Lowest subband of a rectangular wire with 250 meV barriers

In this cross-section the outer rectangles reach to infinity. The inner column is 8 nm wide, and the inner row is 6 nm high.

 1   2   3
 4  [5]  6
 7   8   9

Brackets mark the well material, with V = 0 and effective mass m = 0.067. Elsewhere V = 250 meV and m = 0.092. Bound the lowest level E of −∇·c∇ + V in the plane, where c = (38.1/m) meV·nm². Then bound the probabilities of some well-occupied rectangles.

Bounds, including those on probabilities, are rounded outwards (lower ones down, upper ones up). Gaps and the probabilities' ranges come from the printed bounds.

In meV and nm, c = 568.7 in the well and 414.1 outside. Motion along any one column or row costs at least that line's one-dimensional lowest level ε.

line | well widths | ε ≥
column 1, 4, 7 | no well | 250
column 2, 5, 8 | 6 nm | 61
column 3, 6, 9 | no well | 250
row 1, 2, 3 | no well | 250
row 4, 5, 6 | 8 nm | 41.9
row 7, 8, 9 | no well | 250

With ε as the potential along the other axis, and the smaller c throughout, the adiabatic bound is E ≥ 94.4 by columns and 92.9 by rows. Hard walls around an 8×6 nm rectangle give E ≤ 568.7×25π²/576 ≤ 243.7, already a bound state.

Hersch's method gives each shared border its own number p, and adds p∫ψ² over that border to the energy on one side and −p∫ψ² on the other, which changes nothing in total. Each rectangle then separates into intervals with these Robin coefficients at their ends (c∂ψ/∂n + pψ = 0), and E is at least the lowest rectangle's level. The table gives each interval's two coefficients and its ground state, with rounded constants and coordinates measured within the rectangle, and adds up the exact levels, each rounded down.

rectangle | x ends: ground state | y ends: ground state | level ≥
1 | (open, −179.9): exp(0.434x) | (−171.7, open): exp(−0.415y) | 250 − 78.2 − 71.2 = 100.6
2 | (179.9, 179.9): sin(0.259x + 0.54) | (−270.7, open): exp(−0.654y) | 250 + 27.6 − 177.0 = 100.6
3 | (−179.9, open): exp(−0.434x) | (−171.7, open): exp(−0.415y) | 250 − 78.2 − 71.2 = 100.6
4 | (open, −279.8): exp(0.676x) | (171.7, 171.7): cos(0.310y − 0.93) | 250 − 189.1 + 39.7 = 100.6
5 | (279.8, 279.8): sin(0.268x + 0.50) | (270.7, 270.7): cos(0.324y − 0.97) | 40.8 + 59.7 = 100.5
6 | (−279.8, open): exp(−0.676x) | (171.7, 171.7): cos(0.310y − 0.93) | 250 − 189.1 + 39.7 = 100.6
7 | (open, −179.9): exp(0.434x) | (open, −171.7): exp(0.415y) | 250 − 78.2 − 71.2 = 100.6
8 | (179.9, 179.9): sin(0.259x + 0.54) | (open, −270.7): exp(0.654y) | 250 + 27.6 − 177.0 = 100.6
9 | (−179.9, open): exp(−0.434x) | (open, −171.7): exp(0.415y) | 250 − 78.2 − 71.2 = 100.6

Hence E ≥ 100.5, set by rectangle 5. Subdividing tightens this. Each row below uses the optimal p on its grid for the lower bound, and Rayleigh–Ritz with piecewise biquadratic functions for the upper one. Those end in exponential tails.

parts per inner side | per open side | numbers p | lower | upper | gap/upper | time
1 | 1 | 12 | 100.65 | 101.18 | 0.52% | 7 ms
2 | 2 | 60 | 100.71 | 100.92 | 0.21% | 10 ms
4 | 4 | 264 | 100.738 | 100.801 | 0.062% | 40 ms
8 | 8 | 1104 | 100.752 | 100.764 | 0.012% | 0.1 s
16 | 17 | 4900 | 100.7568 | 100.7593 | 0.0025% | 0.7 s

Against 100.7593, the adiabatic 94.4 is 6.3% too low, Hersch's 100.5 is 0.26% too low, and the hard-wall value is 2.42 times as high.

Add a potential ±v where the ground state has probability P. As a trial state it gives E(±v) ≤ E ± vP, so with E ≤ 100.7593, Hersch's lower bounds on E(+v) and E(−v) confine P.

place | v | E(+v) ≥ | E(−v) ≥ | proved range of P | best trial state
5 | 5 | 104.9783 | 96.5106 | 84.3% to 85.0% | 84.7%
2 | 5 | 100.9819 | 100.5165 | 4.4% to 4.9% | 4.7%
the barrier | 5 | 101.5106 | 99.9783 | 15.0% to 15.7% | 15.3%